11 repelling beads joined by 13 springs

Classical beads a to k move in a plane. Each of the springs ab, ah, bc, bk, cd, de, dj, ef, fg, fk, gh, hi, ij has the energy r²/2, and each of the 55 pairs of beads adds 1/r³, r being their distance. Springs can cross. Enclose the lowest energy E₀.

Bounds are rounded outwards (lower ones down, upper ones up), the best c down, and energies in other dimensions up. Unless stated otherwise, gaps come from the printed bounds.

For any w > 0, 1/r³ ≥ m(w) − wr²/2 with m = (5/2)(w/3)^(3/5), and equality at w = 3/r⁵. Giving each pair a weight w leaves Σ m(w) plus a quadratic form in the positions, with the matrix Ω = L − L(w), where L is the springs' graph Laplacian and L(w) that of the weights. So Ω ⪰ 0 proves E₀ ≥ Σ m(w).

Equal weights. The degrees are 2, 3, 2, 3, 2, 3, 2, 3, 2, 2, 2, and det(λ − L) = λ(λ − 1)(λ − 2)(λ − 4)(λ³ − 8λ² + 18λ − 10)(λ⁴ − 11λ³ + 40λ² − 54λ + 22). Its lowest nonzero root, 0.72159, must cover the eigenvalue 11w of L(w), so w = 0.06559 (rounded down) and E₀ ≥ 13.87.

Paths. There are 13, 19, 19, 4 pairs at graph distances D = 1, 2, 3, 4. Try w = c/D⁵. By Cauchy–Schwarz a pair's r² is at most D times the sum of r² along a shortest path, so it loads each spring there by c/D⁴, shared equally among such paths. The loads, divided by c, are
dj hi: 1 + 3/16 + 5/81 + 1/256 = 1.2531
ab bc ef fg: 1 + 3/16 + (9/2)/81 + (3/2)/256 = 1.2489
ah cd de gh: 1 + 3/16 + (9/2)/81 + (7/6)/256 = 1.2476
bk fk: 1 + 3/16 + 3/81 + (5/3)/256 = 1.231
ij: 1 + 2/16 + 5/81 = 1.1867
Loads up to 1 keep Ω ⪰ 0, so c ≈ 0.7980. The unrounded c gives m ≈ 1.1295, 0.1412, 0.0418, 0.0176 and E₀ ≥ 18.23. Testing Ω directly allows c = 0.8571, for 19.02.

Free weights. E is convex in the Gram matrix of the beads, so its minimum in 10 dimensions is easy to find, and its unrounded distances give the best w, here rounded down.
pairs | D | r | w | m | r in 2D
ab bc ef fg | 1 | 1.356 | 0.654 | 1.0023 | 1.42–1.86
ah cd de gh | 1 | 1.357 | 0.652 | 1.0005 | 1.27–1.40
bk fk | 1 | 1.348 | 0.673 | 1.0197 | 1.29
dj hi | 1 | 1.352 | 0.665 | 1.0124 | 1.40
ij | 1 | 1.325 | 0.735 | 1.0751 | 1.38
ac eg | 2 | 2.293 | 0.0472 | 0.2070 | 2.63
ag ce | 2 | 2.162 | 0.0635 | 0.2474 | 1.50
ai cj ej gi | 2 | 2.284 | 0.0482 | 0.2097 | 1.88–2.75
ak ck ek gk | 2 | 2.177 | 0.0612 | 0.2419 | 2.38–2.66
bd bh df fh | 2 | 2.313 | 0.0452 | 0.2017 | 2.21–3.13
bf | 2 | 2.201 | 0.058 | 0.2343 | 1.55
di hj | 2 | 2.328 | 0.0438 | 0.1979 | 2.51
ad ch dg eh | 3 | 2.839 | 0.0162 | 0.1090 | 2.30–3.81
af be bg cf | 3 | 2.569 | 0.0268 | 0.1474 | 1.28–2.86
aj ci ei gj | 3 | 2.873 | 0.0153 | 0.1053 | 2.27–3.61
bi bj fi fj | 3 | 2.968 | 0.013 | 0.0955 | 3.15–3.47
dh | 3 | 2.713 | 0.0204 | 0.1252 | 3.15
dk hk | 3 | 2.666 | 0.0222 | 0.1317 | 3.47
ae cg | 4 | 3.152 | 0.00964 | 0.0798 | 1.18–3.98
ik jk | 4 | 3.518 | 0.00556 | 0.0574 | 4.24
Ω has the diagonal 0.406, 0.791, 0.406, 0.822, 0.406, 0.791, 0.406, 0.822, 0.398, 0.398, 0.354, and exact elimination finds only the positive pivots 0.406, 0.496, 0.212, 0.351, 0.221, 0.317, 0.003, 0.182, 0.004, 0.0006. So E₀ ≥ 19.79. Weights of 14 digits (<0.01 s) give 19.80, and with the best of 150 descents in 2D,
19.80 ≤ E₀ ≤ 22.68.

Relative to the upper bound, the gap is 39% with equal weights, 20% with paths, 16% with the best c and 13% with free weights. The relaxed optimum spans 3 dimensions (numerically), with Σx² = 11.6, 9.82, 7.10 along its principal axes. The trial has Σx² = 17.4, 15.7. Of the gap, from unrounded values, 2.9% is the quadratic form Ω, and the tangents lose 97.1%, led by the rows of af (24.5%), ab (20.4%) and ae (19.4%). The best energies found in 1D (52.68) and in 3D (19.81) obey the same bound.